22 + 3 + 3 unequal charges on the sphere S³ with the long-range repulsion −r

28 classical particles lie on the unit sphere in ℝ⁴: 22 of kind A with charge q = 1, 3 of kind B with charge q = 3 and 3 of kind C with charge q = 10. A pair at chord distance r has the energy qq′ times −r. Enclose the lowest total energy E₀.

Bounds are rounded outwards (lower ones down, upper ones up). Unless stated otherwise, gaps come from the printed bounds.

With t = x·y = 1 − r²/2, two unit charges have f(t) = −(2 − 2t)^(1/2). The zonal polynomials of S³ are P₁ = t, P₂ = (4t² − 1)/3, P₃ = 2t³ − t, P₄ = (16t⁴ − 12t² + 1)/5, … By the addition theorem, Σ_ij z_i z_j P_k(t_ij) ≥ 0 for any weights z.

First take z = q. Then any h = Σ c_k P_k ≤ f with c₁, c₂, … ≥ 0 gives E₀ ≥ [3721c₀ − 349h(1)]/2, as Σq = 61 and Σq² = 349. That is the Delsarte–Yudin problem for M = 3721/349 ≈ 10.662 equal particles. If their low multipoles vanished, a particle's partners would have Σ t^j = M⟨t^j⟩ − 1, with the uniform average ⟨t^j⟩, that is −1, 1.6655, −1, 0.3327, … The best h of degree m touches f at the nodes t of their Gauss or Radau rule, with weights w, and proves 174.5 Σ w f. The table uses the unrounded t and w.
m | t (w) | f(t) | lower bound
1 | −0.103 (9.66) | −1.486 | −2504.8
2 | −1 (1.62), 0.077 (8.04) | −2.000, −1.359 | −2472.0
3 | −0.698 (3.03), 0.168 (6.63) | −1.843, −1.290 | −2467.1

A single h touches f at the same t for all pairs, whatever their charges. Instead give pairs of the kinds a and b their own h_ab = c_ab + Σ G_k[a, b] P_k ≤ f. If the matrices G_k are positive semidefinite, each multipole term T_k = ½ Σ_ij q_i q_j G_k[a_i, a_j] P_k(t_ij) is nonnegative, and E is a constant plus Σ_pairs qq′(f − h_ab) + Σ T_k. A certificate of degree 3, checked in interval arithmetic, is
h_AA = −1.36694 + 0.765 P₁ + 0.1711 P₂ + 0.069 P₃
h_AB = −1.36614 + 0.7595 P₁ + 0.1613 P₂ + 0.0545 P₃
h_AC = −1.37382 + 0.728 P₁ + 0.1214 P₂ + 0.0197 P₃
h_BB = −1.36706 + 0.7541 P₁ + 0.1522 P₂ + 0.0433 P₃
h_BC = −1.37611 + 0.7228 P₁ + 0.1145 P₂ + 0.0156 P₃
h_CC = −1.38762 + 0.6929 P₁ + 0.0862 P₂ + 0.0057 P₃
The G_k pass an exact positivity test, with determinants 4.2×10⁻⁹, 1.0×10⁻⁹, 1.2×10⁻⁹. The constant is qq′c_ab for each pair, less ½q² Σ_k G_k[a, a] for each particle:
E₀ ≥ 231 × (−1.36694) + 198 × (−1.36614) + 660 × (−1.37382) + 27 × (−1.36706) + 270 × (−1.37611) + 300 × (−1.38762) − 11 × 1.0051 − 13.5 × 0.9496 − 150 × 0.7848 = −2459.32208.

Semidefinite programs give the best certificates. The middle columns are the dual optimum's nearest shell with at least 0.05 partners, as t (partners), and are uncertified.
degree | A around A | A around B | A around C | B around B | B around C | C around C | lower bound | seconds
1 | 0.071 (21) | 0.039 (22) | −0.103 (22) | 0.007 (2) | −0.14 (3) | −0.309 (2) | −2500.8 | 0.09
2 | 0.351 (18.5) | 0.307 (16.41) | 0.047 (17.48) | 0.26 (1.01) | −0.009 (3) | −0.3 (2) | −2467.2 | 0.1
3 | 0.601 (12.15) | 0.507 (9.97) | 0.036 (18.83) | 0.411 (2) | 0.003 (2.59) | −0.262 (1.84) | −2459.24 | 0.2
4 | 0.653 (10.18) | 0.538 (9.74) | 0.109 (15.02) | 0.436 (1.45) | 0.038 (2.3) | −0.241 (2) | −2457.30 | 0.3
6 | 0.744 (7.17) | 0.582 (7.83) | 0.126 (11.65) | 0.471 (0.57) | 0.055 (2.81) | −0.206 (2) | −2456.253 | 0.4
10 | 0.759 (6.35) | 0.602 (6.85) | 0.134 (10.78) | 0.476 (0.55) | 0.063 (2.87) | −0.202 (2) | −2456.139 | 0.8
18 | 0.761 (6.27) | 0.602 (6.88) | 0.134 (10.81) | 0.476 (0.55) | 0.062 (2.87) | −0.202 (2) | −2456.138 | 1.2

The best of 800 numerical descents has its nearest pairs in these ranges (up to four in a row).
pairs | t (partners) | energy of all such pairs
A around A | 0.85 to 0.66 (6), 0.56 to 0.18 (7.55), 0.1 to 0.07 (1.36), −0.05 to −0.25 (3.91) | −267.838
A around B | 0.67 to 0.52 (7.33), 0.19 to 0.16 (2), 0.07 (0.67), 0.01 to 0.004 (2) | −269.645
A around C | 0.19 to 0.15 (10), −0.34 to −0.47 (7.33), −0.65 to −0.68 (2), −0.75 (0.67) | −1023.221
B around B | −0.15 (1.33), −0.89 (0.67) | −44.728
B around C | 0.11 to 0.07 (2.67), −0.97 (0.33) | −382.653
C around C | −0.21 to −0.22 (2) | −467.762
So −2456.138 ≤ E₀ ≤ −2455.847. Relative to the correlation energy (the 166.1 saved over random positions), the gap is 6.8% with a single h of degree 3, and with matrices 27% at degree 1, 6.8% at 2, 2.0% at 3, 0.87% at 4, 0.24% at 6, 0.18% at 10 and 0.18% at 18.

From unrounded values, the last gap comes from T₅ (21%), T₄ (18%), T₆ (12%), T₃ (11%) and other terms, each no larger (38% in all). In the degree-18 certificate, the top eigenvectors of G₁, G₂, …, times the charges, weight a C 9.41, 6.35, 1.59, −1.98, −1.96 times as much as an A, against the charge ratio 10.